Moment hierarchy for the spin-1/2 XY model on a partly bond-decorated Shastry–Sutherland lattice, J = (1, 1)

Spins 1/2 with Pauli matrices X, Y, Z sit on the infinite Shastry–Sutherland lattice with an extra site on each bond of one kind. Its 2D cell has six sites (A1 to A4, B1, B2), and A2(0,1) is A2 shifted by (0,1) cells. Each cell's twelve bonds form two symmetry classes:
class 1, J₁ = 1: A1–A2, A1–A2(0,1), A1–A3, A1–A3(−1,0), A2–A4, A2–A4(−1,0), A3–A4, A3–A4(0,1) (original bonds, making a connected net)
class 2, J₂ = 1: A1–B1, A2–B2, A3–B2, A4–B1(1,−1) (making three-site paths)
H = Σ J (XᵢXⱼ + YᵢYⱼ) counts each bond once. Bound the ground-state energy per site, e.

Bounds and proved ranges are rounded outwards (lower ends down, upper ends up), and a tiny safety margin can shift even round values. Gaps and percentages come from the printed numbers.

Let t₁, t₂ be the means of ⟨XX + YY⟩ over each class. Then e = (4/3)t₁ + (2/3)t₂. Averaged over spin rotations about z, a bond has ⟨XX⟩ = ⟨YY⟩ = t/2. Squares give a first bound. Products are symmetrized, so that anticommuting strings cancel, and a string outside H is bounded by ±1.
Call A1 site 0 and A2, A3, A2(0,1), A3(−1,0), B1 sites 1 to 5, with T₁ = X₀X₁+X₀X₂+X₀X₃+X₀X₄+Y₀Y₁+Y₀Y₂+Y₀Y₃+Y₀Y₄ and T₂ = X₀X₅+Y₀Y₅. For V = 4.7 + 0.5 T₁ + T₂,
  0 ≤ V² = 22.09 + 4.7 T₁ + 9.4 T₂ + 0.25 T₁² + T₁T₂ + T₂².
On average T₁ = 4t₁, T₂ = t₂, T₁² ≤ 40, T₁T₂ ≤ 8 and T₂² ≤ 4, so 18.8 t₁ + 9.4 t₂ ≥ −44.09.
Multiplying by 0.07092 gives e ≥ −3.12687 + R, with the remainder R = 0.00004 t₁ + 0.00002 t₂ (rounded away from zero). Since t₁ ≥ −2 and t₂ ≥ −2, R ≥ −0.00012. So e ≥ −3.1270.

Any state bounds e from above. These repeat a unit along the given cell vectors, perhaps with commuting or disjoint gates on top, so that interval arithmetic can evaluate them on the infinite lattice.
optimized unit | repeated by | e ≤
six unentangled spins | (1,0) (0,1) | −2 + 10⁻⁶
six spins with 12 commuting gates exp(−iθSᶻSᶻ), one a bond, in local axes | (1,0) (0,1) | −2.1437
one 16-site and one 2-site cluster | (1,1) (1,−2) | −2.1122
one 12-site cluster joined by two 4-site and one 3-site gate | (1,0) (0,2) | −2.1531

The matrix ⟨P†Q⟩ over any list of operators is positive semidefinite in every state. A ground state averaged over symmetries keeps its energy, so entries can be equated under translations and 8 point operations, and many vanish or coincide by spin symmetries and time reversal. Optimizing over the remaining entries, or moments, is a semidefinite program, whose dual certificate is verified in interval arithmetic. Lists are centred on A1 and B1, with 1 included, and reach is the sum of an operator's sites' distances from the centre, in bonds. For example, with A1, A2, B1, A3 as sites 0 to 3, the matrix's real part includes
P \ Q | X₀ | X₁ | X₂ | iZ₀Y₂ | iZ₀Y₃
X₀ | 1 | (1/2)t₁ | (1/2)t₂ | (1/2)t₂ | (1/2)t₁
X₁ | (1/2)t₁ | 1 | ⟨X₁X₂⟩ | 0 | 0
X₂ | (1/2)t₂ | ⟨X₁X₂⟩ | 1 | −⟨Z₀Z₂⟩ | 0
iZ₀Y₂ | (1/2)t₂ | 0 | −⟨Z₀Z₂⟩ | 1 | ⟨X₁X₂⟩
iZ₀Y₃ | (1/2)t₁ | 0 | 0 | ⟨X₁X₂⟩ | 1

rung | operators added (how many at each centre) | moments | e ≥ | relative gap to −2.1531 | uncertified t₁, t₂ | seconds
1 | X, Y, Z to reach 1 (18+9); H's own bond strings to reach 1 (10+4) | 16 | −2.8285 | 31% | −1.41, −1.41 | <0.1
2 | X, Y, Z to reach 2 (51+27); H's own bond strings to reach 3 (44+20) | 150 | −2.8285 | 31% | −1.41, −1.41 | <0.1
3 | other Pauli strings on bonds to reach 1 (35+14) | 182 | −2.3092 | 7.3% | −1.11, −1.24 | <0.1
4 | products of spins two steps apart to reach 2 (189+63) | 942 | −2.2506 | 4.5% | −1.07, −1.23 | 0.6
5 | three-spin products to reach 2 (270+27) | 942 | −2.2436 | 4.2% | −1.07, −1.22 | 1
6 | X, Y, Z to reach 3 (102+69); H's own bond strings to reach 5 (102+64); other Pauli strings on bonds to reach 3 (154+70); three-spin products to reach 3 (729+243) | 3872 | −2.2133 | 2.8% | −1.06, −1.20 | 26
Three-spin products live on connected triples.

Starting from rung 5's −2.2436, each group of operators is either dropped or extended by one shell, and the extensions' gains were used to choose rung 6:
operators | e ≥ if dropped | next reach (how many) | moments | e ≥ if extended
X, Y, Z | −2.2436 | 3 (102+69) | 1804 | −2.2252
H's own bond strings | −2.2459 | 5 (102+64) | 1593 | −2.2396
other Pauli strings on bonds | −2.2457 | 3 (154+70) | 1883 | −2.2350
products of spins two steps apart | −2.2911 | not run | – | –
three-spin products | −2.2506 | 3 (729+243) | 1883 | −2.2307
Dropping products of spins two steps apart costs most, 0.0475 or 52% of that rung's gap. Of the extensions that were run, that of X, Y, Z gains most, 0.0184 or 20% of that rung's gap. Adding other Pauli strings on bonds gained 0.5193 at first, but only 0.0021 of that is lost by dropping them now.

Rung 6 raises the −3.1270 worked out above to −2.2133, with a separate certificate that isn't printed. So −2.2133 ≤ e ≤ −2.1531, which is 0.1531 to 0.2133 below the unentangled state's −2. Quantum Monte Carlo on 864 sites at temperature 1/10 gives an uncertified −2.1757 ± 0.0006, 62% of the way from the lower bound to the upper. Minimizing and maximizing a mean under rung 5 and e ≤ −2.1531 bounds it too.
symmetry-averaged mean | rung 6, uncertified | best trial state | proved range
t₁ | −1.062 | −1.040 | −1.132 to −0.930
t₂ | −1.196 | −1.149 | −1.370 to −0.966
XX on A1–B2 (2 steps) | 0.491 | not run | 0.358 to 0.596
XX on A1–A4(−1,1) (2 steps) | 0.489 | not run | 0.348 to 0.623
XX on A1–B1(1,0) (3 steps) | −0.468 | not run | −0.605 to −0.210
XX on A1–A2(−1,0) (3 steps) | −0.459 | not run | −0.569 to −0.240
XX on A1–B2(−1,1) (4 steps) | 0.470 | not run | not run

At other values of J₂, rung 5 and a state with commuting gates, its repeating unit and angles chosen afresh for each row, give these bounds, beside the rung's uncertified means:
J₂ | e ≥ | e ≤ | relative gap | t₁ | t₂ | XX on A1–B2
0.25 | −1.6721 | −1.6026 | 4.3% | −1.12 | −1.03 | 0.49
0.5 | −1.8522 | −1.7758 | 4.3% | −1.11 | −1.12 | 0.51
0.75 | −2.0439 | −1.9566 | 4.5% | −1.09 | −1.18 | 0.51
1.25 | −2.4493 | −2.3360 | 4.9% | −1.06 | −1.25 | 0.49
1.5 | −2.6595 | −2.5327 | 5.0% | −1.04 | −1.27 | 0.48
2 | −3.0906 | −2.9364 | 5.3% | −1.01 | −1.31 | 0.45